A sum of squares for two coupled anharmonic coordinates

(a) A particle in two dimensions has H = −∇² + V with V = 9x²y² + y⁴/4 + x²/2 + 9y² (ħ²/2m = 1). E₀ is its lowest energy. Enclose E₀ between a sum of squares and a Gaussian.
(b) As in (a), with V = 9x²y² + y⁴/4 + x² + 9y².
(c) As in (a), with V = 9x²y² + y⁴/4 + 4x² + 9y².

Bounds are rounded outwards (lower ones down, upper ones up). Gaps and percentages come from the rounded numbers as printed.

(a) For any real vector field W, H = ΣAᵢ†Aᵢ + U with Aᵢ = ∂ᵢ + Wᵢ and U = V + div W − |W|². So E₀ ≥ min U.

W = (2x/3, 2y/3) has div W = 4/3 and |W|² = 4x²/9 + 4y²/9, so
  U = 9x²y² + y⁴/4 + x²/18 + 77y²/9 + 4/3
and E₀ ≥ 4/3 > 1.33.

W = (2x/3, 3y) has div W = 11/3 and |W|² = 4x²/9 + 9y², so
  U = 9x²y² + y⁴/4 + x²/18 + 11/3
and E₀ ≥ 11/3 > 3.66.

Upper bound. Let ψ² be Gaussian with variances (α, β) and mean 0, so that its kinetic energy is 1/(4α) + 1/(4β). Here ⟨V⟩ = 9αβ + 3β²/4 + α/2 + 9β. With α = 2/5 and β = 3/20, E₀ ≤ (5/8 + 5/3) + (27/50 + 27/1600 + 1/5 + 27/20) = 21113/4800 < 4.40.

So 3.66 ≤ E₀ ≤ 4.40, a gap of 17% of the zero-point energy. Numerically (uncertified) E₀ ≈ 4.348. On the same scale the lower bounds 1.33 and 3.66 miss it by 69% and 16%, and the upper by 1.2%.

(b) W = (x, y) has div W = 2 and |W|² = x² + y², so
  U = 9x²y² + y⁴/4 + 8y² + 2
and E₀ ≥ 2.

W = (x, 3y) has div W = 4 and |W|² = x² + 9y², so
  U = 9x²y² + y⁴/4 + 4
and E₀ ≥ 4.

Upper bound. Here ⟨V⟩ = 9αβ + 3β²/4 + α + 9β. With α = 1/3 and β = 1/8, E₀ ≤ (3/4 + 2) + (3/8 + 3/256 + 1/3 + 9/8) = 3529/768 < 4.60.

So 4.00 ≤ E₀ ≤ 4.60, a gap of 13% of the zero-point energy. Numerically (uncertified) E₀ ≈ 4.533. On the same scale the lower bounds 2.00 and 4.00 miss it by 56% and 12%, and the upper by 1.5%.

(c) W = (2x, 2y) has div W = 4 and |W|² = 4x² + 4y², so
  U = 9x²y² + y⁴/4 + 5y² + 4
and E₀ ≥ 4.

W = (2x, 3y) has div W = 5 and |W|² = 4x² + 9y², so
  U = 9x²y² + y⁴/4 + 5
and E₀ ≥ 5.

Upper bound. Here ⟨V⟩ = 9αβ + 3β²/4 + 4α + 9β. With α = 1/5 and β = 3/20, E₀ ≤ (5/4 + 5/3) + (27/100 + 27/1600 + 4/5 + 27/20) = 25697/4800 < 5.354.

So 5.000 ≤ E₀ ≤ 5.354, a gap of 6.6% of the zero-point energy. Numerically (uncertified) E₀ ≈ 5.3335. On the same scale the lower bounds 4.000 and 5.000 miss it by 25% and 6.3%, and the upper by 0.38%.